The binding threshold of a sum of exponentials

(a) A particle in three dimensions has H = −∇² + V with V = gP and P = e^(−r) − 2e^(−3r) (ħ²/2m = 1). Enclose the coupling g* > 0 above which it has a negative level.
(b) As in (a), with P = e^(−r) − 5e^(−3r).

Bounds are rounded outwards (lower ones down, upper ones up). Gaps and percentages come from the rounded numbers as printed.

(a) A lowest bound state would be nodeless, and so lie among s states. On u = rψ, with u(0) = 0, H acts as −u″ + Vu. Put z = 1 − e^(−r) ∈ (0, 1), so that z′ = 1 − z and P = −1 + 5z − 6z² + 2z³. For real W(r), integrating ‖u′ + Wu‖² by parts gives H = A†A + U, with A = d/dr + W and U = V + W′ − W² (it is enough to treat u that vanish near r = 0). As A†A ≥ 0, H ≥ inf U, and a number lies under U if the difference can be written with no negative term. If U ≥ 0 at some g, nothing binds there or at any smaller g.

At g = 70, W = −1/z + 6 − 5z has
  W′ = 1/z² − 1/z − 5 + 5z and W² = 1/z² − 12/z + 46 − 60z + 25z²
  zU = 11 − 121z + 415z² − 445z³ + 140z⁴ = (1 − z)[(z − 1/5)²(177 − 140z) + 72(z − 7/30)²] ≥ 0
so g* ≥ 70.

At g = 128, W = −1/z + 5/2 + 45z/2 − 24z² has
  W′ = 1/z² − 1/z + 45/2 − 141z/2 + 48z² and W² = 1/z² − 5/z − 155/4 + 321z/2 + 1545z²/4 − 1080z³ + 576z⁴
  zU = 4 − 267z/4 + 409z² − 4425z³/4 + 1336z⁴ − 576z⁵ = (1 − z)[(z − 1/6)²[576(z − 71/144)² + 8/9] + 37/432] ≥ 0
so g* ≥ 128.

Take u = (1 + 23z/2)φ with φ = z e^(−8r). Averaging over the normalized φ², ⟨zⁿ⁺¹⟩/⟨zⁿ⟩ = (n + 3)/(n + 19), so ⟨1/z²⟩ = 153, ⟨1/z⟩ = 9, ⟨z⟩ = 3/19, ⟨z²⟩ = 3/95, ⟨z³⟩ = 1/133, ⟨z⁴⟩ = 3/1463 and ⟨z⁵⟩ = 3/4807. Then
  kinetic = ⟨1/z² + 28/z − 34 − 3220z + 13225z²⟩ = 153 + 252 − 34 − 9660/19 + 7935/19 = 5324/19
  potential/g = ⟨−1 − 18z − 93z²/4 + 2101z³/4 − 1495z⁴/2 + 529z⁵/2⟩ = −1 − 54/19 − 279/380 + 2101/532 − 4485/2926 + 69/418 = −768/385
so it binds once g > (5324/19)/(768/385) = 512435/3648, and g* ≤ 512435/3648 < 140.48.

So 128.00 ≤ g* ≤ 140.48, a gap of 8.9% of g* itself. Numerically (uncertified) g* ≈ 140.327. On the same scale the lower bounds 70.00 and 128.00 miss it by 50% and 8.8%, and the upper by 0.11%.

(b) Put z = 1 − e^(−r) ∈ (0, 1), so that z′ = 1 − z and P = −4 + 14z − 15z² + 5z³.

At g = 5, W = −1/z + 3 − 2z has
  W′ = 1/z² − 1/z − 2 + 2z and W² = 1/z² − 6/z + 13 − 12z + 4z²
  zU = 5 − 35z + 84z² − 79z³ + 25z⁴ = (1 − z)[25(z − 2/5)²(1 − z) + 9(z − 1/3)²] ≥ 0
so g* ≥ 5.

At g = 17/2, W = −1/z + 1 + 7z − 7z² has
  W′ = 1/z² − 1/z + 7 − 21z + 14z² and W² = 1/z² − 2/z − 13 + 28z + 35z² − 98z³ + 49z⁴
  zU = 1 − 14z + 70z² − 297z³/2 + 281z⁴/2 − 49z⁵ = (1 − z)[(z − 3/4)²[49(z − 9/49)² + 40/539] + (125/176)(z − 1/5)²] ≥ 0
so g* ≥ 17/2.

Take u = (1 + z)φ with φ = z e^(−2r). Averaging over the normalized φ², ⟨zⁿ⁺¹⟩/⟨zⁿ⟩ = (n + 3)/(n + 7), so ⟨1/z²⟩ = 15, ⟨1/z⟩ = 3, ⟨z⟩ = 3/7, ⟨z²⟩ = 3/14, ⟨z³⟩ = 5/42, ⟨z⁴⟩ = 1/14 and ⟨z⁵⟩ = 1/22. Then
  kinetic = ⟨1/z² − 2/z − 7 + 8z + 16z²⟩ = 15 − 6 − 7 + 24/7 + 24/7 = 62/7
  potential/g = ⟨−4 + 6z + 9z² − 11z³ − 5z⁴ + 5z⁵⟩ = −4 + 18/7 + 27/14 − 55/42 − 5/14 + 5/22 = −31/33
so it binds once g > (62/7)/(31/33) = 66/7, and g* ≤ 66/7 < 9.43.

So 8.50 ≤ g* ≤ 9.43, a gap of 10% of g* itself. Numerically (uncertified) g* ≈ 9.262. On the same scale the lower bounds 5.00 and 8.50 miss it by 46% and 8.2%, and the upper by 1.8%.